The one-dimensional soft-Coulomb model of Li₂³⁺

Three electrons on a continuous line repel by w(r) = 1/√(r² + 1), in atomic units. Fixed nuclei of charges 3 and 3 at x = −2.5 and 2.5 attract each with v(x) = −3/√((x + 2.5)² + 1) − 3/√((x − 2.5)² + 1). E is the lowest doublet, and E′ the lowest quartet. Nuclear repulsion is not included.

Bounds, including those on v, orbital energies and Onsager's cost, are rounded outwards (lower ones down, upper ones up). Gaps and the percentage recovered come from the printed numbers.

Cutting the line at ±10 with Neumann conditions can only lower E, and v ≥ −0.636 outside. With one, two or three electrons out there, their repulsion dropped and the rest bounded as below, the energy is at least −5.674 − 0.636 = −6.310, −2.955 − 2 × 0.636 = −4.227 or −3 × 0.636 = −1.908. So a lower bound for |x| < 10 holds on the whole line, up to −6.310.

At the nuclei, v(2.5) = −3/√26 − 3 = −3.588. Inside the cuts, orbitals 1 to 5 have energies of at least −2.955, −2.934, −2.149, −1.890, −1.506. Dropping w gives E ≥ −2 × 2.955 − 2.934 = −8.844.

Onsager: w is positive definite, so the three electrons with countercharges 1.3 and 1.3 at −2.5 and 2.5 have energy ≥ 0, self-terms included. In place of their repulsion, v becomes −1.7/√((x + 2.5)² + 1) − 1.7/√((x − 2.5)² + 1), at a cost of ½(3 + 1.3² + 1.3²)w(0) + 1.69w(5) ≤ 3.522. The new levels inside the cuts give E ≥ −2 × 1.607 − 1.562 − 3.522 = −8.298, recovering 46% of w's effect (about 1.20).

A preliminary trial state gives E ≤ −7.64. Bazley's inequality w ≥ P[P(w + c)⁻¹P]⁻¹P − c holds for any projection P and shift c > 0. If P keeps the orbital products with energy under the cutoff −7.64 + 3c, all others stay at or above −7.64, and a finite matrix gives the bound. Projected singly, the pairs in the orbitals (1,1,2), even or odd under exchange, would trade means for harmonic means:
pair | number | ⟨w⟩ | 1/⟨1/(w + 0.2)⟩ − 0.2
(1,1) even | 1 | 0.500 | 0.376
(1,2) odd | 1.5 | 0.501 − 0.284 ≈ 0.217 | 0.212
(1,2) even | 0.5 | 0.501 + 0.284 ≈ 0.785 | 0.743
First order is about −8.844 + 0.500 + 1.5 × 0.217 + 0.5 × 0.785 ≈ −7.626. The cutoff −7.04 keeps 20 doublets and gives −7.662. The best trial state's main configurations in the first eight orbitals have these uncertified weights.
orbitals | energy | in that matrix's lowest state | in the best trial state
(1,1,2) | −2 × 2.955 − 2.934 = −8.844 | 0.9854 | 0.9802
(1,2,5) | −2.955 − 2.934 − 1.506 = −7.395 | 0.0050 | 0.0060
(1,2,3) | −2.955 − 2.934 − 2.149 = −8.038 | 0.0049 | 0.0050
(1,1,4) | −2 × 2.955 − 1.890 = −7.800 | 0.0031 | 0.0031
(1,3,4) | −2.955 − 2.149 − 1.890 = −6.994 | left out | 0.0017
(2,3,3) | −2.934 − 2 × 2.149 = −7.232 | 0.0010 | 0.0015
(2,4,4) | −2.934 − 2 × 1.890 = −6.714 | left out | 0.0006
all others | – | 0.0006 | 0.0019

Rayleigh–Ritz with walls at ±10 gives upper bounds, and gaps are relative to w's effect, 1.20.
c | cutoff | Neumann states | lower | upper | gap | time
0.2 | −7.04 | 20 | −7.662 | −7.640 | 1.8% | 40 ms
0.5 | −6.14 | 59 | −7.6525 | −7.6465 | 0.50% | 50 ms
1 | −4.64 | 218 | −7.6495 | −7.6480 | 0.13% | 80 ms
2 | −1.64 | 1057 | −7.64858 | −7.64838 | 0.017% | 0.68 s
With fewer states, Neumann cuts at ±3 give −8.264 inside but only −9.660 outside, and walls there give −6.135. Neumann cuts at ±5 give −7.665 inside and −7.192 outside, and walls there give −7.633. Altogether −7.64858 ≤ E ≤ −7.64838.

The same method encloses the other state.
state | bound without w (inside the cuts) | main orbitals and weight | lower | upper | minus E
lowest quartet | −8.038 | (1,2,3), 98% | −7.056437 | −7.056407 | [0.591943, 0.592173]

Moving the two nuclei gives:
distance | nuclear repulsion | that plus E | E′ − E
4 | 9w(4) = 2.1828 | [−5.84657, −5.84614] | [0.61591, 0.61651]
4.5 | 9w(4.5) = 1.9524 | [−5.86440, −5.86394] | [0.59315, 0.59377]
5 | 9w(5) = 1.765045 | [−5.88354, −5.88333] | [0.591943, 0.592173]
5.5 | 9w(5.5) = 1.6100 | [−5.90397, −5.90346] | [0.60237, 0.60301]
6.5 | 9w(6.5) = 1.3685 | [−5.9437, −5.9420] | [0.63520, 0.63720]
The total falls at each step outwards.